Sturmian bounds for H₆⁵⁺ as a piece of the square lattice

Nuclei 1–6, each of charge 1, are fixed in the xy plane at (0,0), (1,0), (2,0), (2,1), (3,1) and (4,1), in units of 1.5. An electron in ℝ³, at distances r₁, …, r₆ from them, has H = −½Δ − 1/r₁ − … − 1/r₆ in atomic units. We enclose its ground energy E.

Bounds are rounded outwards (lower ones down, upper ones up), and the ratios Mv/v up for E's lower bound and down for its upper one. Gaps and percentages of −E come from the printed bounds.

The point group C₂h makes the sites within {1,6}, {2,5} and {3,4} equivalent. The table gives the distances Rᵢⱼ, the potential of the other charges Zⱼ, and ⟨H⟩ (rounded up) in each nucleus's own 1s orbital. Distances, overlaps and matrices are shown rounded, but used unrounded.
site | to 1 | to 2 | to 3 | to 4 | to 5 | to 6 | Σ Zⱼ/Rᵢⱼ | 1s energy
1 | 0 | 1.5 | 3 | 3.35 | 4.74 | 6.18 | 1.67 | −2.08
2 | 1.5 | 0 | 1.5 | 2.12 | 3.35 | 4.74 | 2.31 | −2.62
3 | 3 | 1.5 | 0 | 1.5 | 2.12 | 3.35 | 2.44 | −2.74
Site 3 gives E ≤ −2.74, and merging all 6 units of charge gives E ≥ −18.

In the inner product of −½Δ + k²/2, k/rᵢ = Σₙ Pᵢₙ/n, where Pᵢₙ projects on the n² Sturmians of shell n about site i (hydrogen orbitals, all with exponent k). So H ≥ −k²/2 exactly when K = Σ ZᵢPᵢₙ/n is at most k (Birman–Schwinger). Past shell N, replacing 1/n by 1/(N+1) raises K and gives a lower bound on E, while replacing it by 0 gives an upper bound. As Σₙ Pᵢₙ = 1, either leaves a finite matrix.

For N = 1, K ≤ 3 + ½Σ ZᵢPᵢ₁, and that sum's nonzero eigenvalues are those of Mᵢⱼ = S(Rᵢⱼ)Zⱼ, with the overlap S(R) = (1+kR)e^(−kR). For a positive v, the top one lies between the least and greatest (Mv)ᵢ/vᵢ (Collatz–Wielandt). At k = 3.6, S(1.5) = 0.029, S(2.12) = 0.0042 and the rest are under 0.0005. Here are M, with its columns summed over equivalent sites, and a v:
M | 1,6 | 2,5 | 3,4 | v | Mv/v
1 | 1.000 | 0.029 | <0.001 | 1 | 1.030
2 | 0.029 | 1.000 | 0.033 | 1 | 1.063
3 | <0.001 | 0.033 | 1.029 | 1 | 1.063
So K ≤ 3 + 1.063/2 ≤ 3.6, and E ≥ −6.48.
For the upper bound, K ≥ Σ ZᵢPᵢ₁. At k = 1.65, S(1.5) = 0.292, S(2.12) = 0.136, S(3) = 0.042, S(3.35) = 0.026, S(4.74) = 0.0035 and the rest are under 0.0005. Here are M, with its columns summed over equivalent sites, and a v:
M | 1,6 | 2,5 | 3,4 | v | Mv/v
1 | 1.000 | 0.296 | 0.068 | 2 | 1.762
2 | 0.296 | 1.026 | 0.428 | 4 | 1.709
3 | 0.068 | 0.428 | 1.292 | 5 | 1.662
So K reaches 1.662 ≥ 1.65, and E ≤ −1.36125.

More shells, with k tuned, give these bounds in interval arithmetic. Only functions invariant under C₂h are needed, as the ground state is positive.
N | functions | tail 6/(N+1) | lower | upper | gap/(−E) | time
1 | 3 | 3 | −6.24 | −1.39 | 156% | 10 ms
2 | 12 | 2 | −3.98 | −2.01 | 63% | 10 ms
3 | 30 | 3/2 | −3.41 | −2.47 | 30% | 10 ms
4 | 60 | 6/5 | −3.23 | −2.76 | 15% | 10 ms
6 | 168 | 6/7 | −3.140 | −3.041 | 3.2% | 40 ms
8 | 360 | 2/3 | −3.126 | −3.097 | 0.93% | 0.1 s
12 | 1092 | 6/13 | −3.1195 | −3.1116 | 0.25% | 1.7 s
14 | 1680 | 2/5 | −3.1185 | −3.1135 | 0.16% | 3.4 s
From N = 8 to 14 the gap falls like N^−3.1. The upper bound passes site 3's −2.74 by N = 4. An uncertified Ritz calculation in 294 Gaussians gives −3.1167.

A cut only misprices the weight beyond it. Here, uncertified, are the N = 14 trial state's weights ⟨Pᵢₙ⟩ in percent, the Gaussians' ⟨1/rᵢ⟩ = −∂E/∂Zᵢ, and the same derivative of the N = 2 lower bound.
site | n=1 | 2 | 3 | 4 | 5 | 6 | 7 | n>7 | ⟨1/rᵢ⟩ | at N=2
1 | 0.8 | 3.6 | 11.2 | 21.0 | 25.1 | 19.5 | 9.3 | 9.5 | 0.347 | 0.827
2 | 13.8 | 22.1 | 29.1 | 20.7 | 8.1 | 2.7 | 1.2 | 2.3 | 0.663 | 1.10
3 | 33.3 | 36.3 | 21.0 | 6.2 | 1.4 | 0.7 | 0.3 | 0.8 | 0.951 | 1.34
So ⟨−½Δ⟩ ≈ −3.117 + 2×0.347 + 2×0.663 + 2×0.951 ≈ 0.81. Cutting only some sites from 8 shells to 2 drops the lower bound from −3.126 to −3.585 for {1,6} (15% of −E), −3.279 for {2,5} (4.9%) and −3.179 for {3,4} (1.7%).

Taking one nucleus away, with the others fixed, releases its repulsion less the rise in E:
removed | N | new E | repulsion lost | net energy released
1 | 10 | [−2.8015, −2.7931] | [1.6706, 1.6707] | [1.345, 1.359]
2 | 10 | [−2.614, −2.600] | [2.3136, 2.3137] | [1.795, 1.815]
3 | 10 | [−2.388, −2.371] | [2.4362, 2.4363] | [1.688, 1.711]
Losing nucleus 2 provably releases most among these.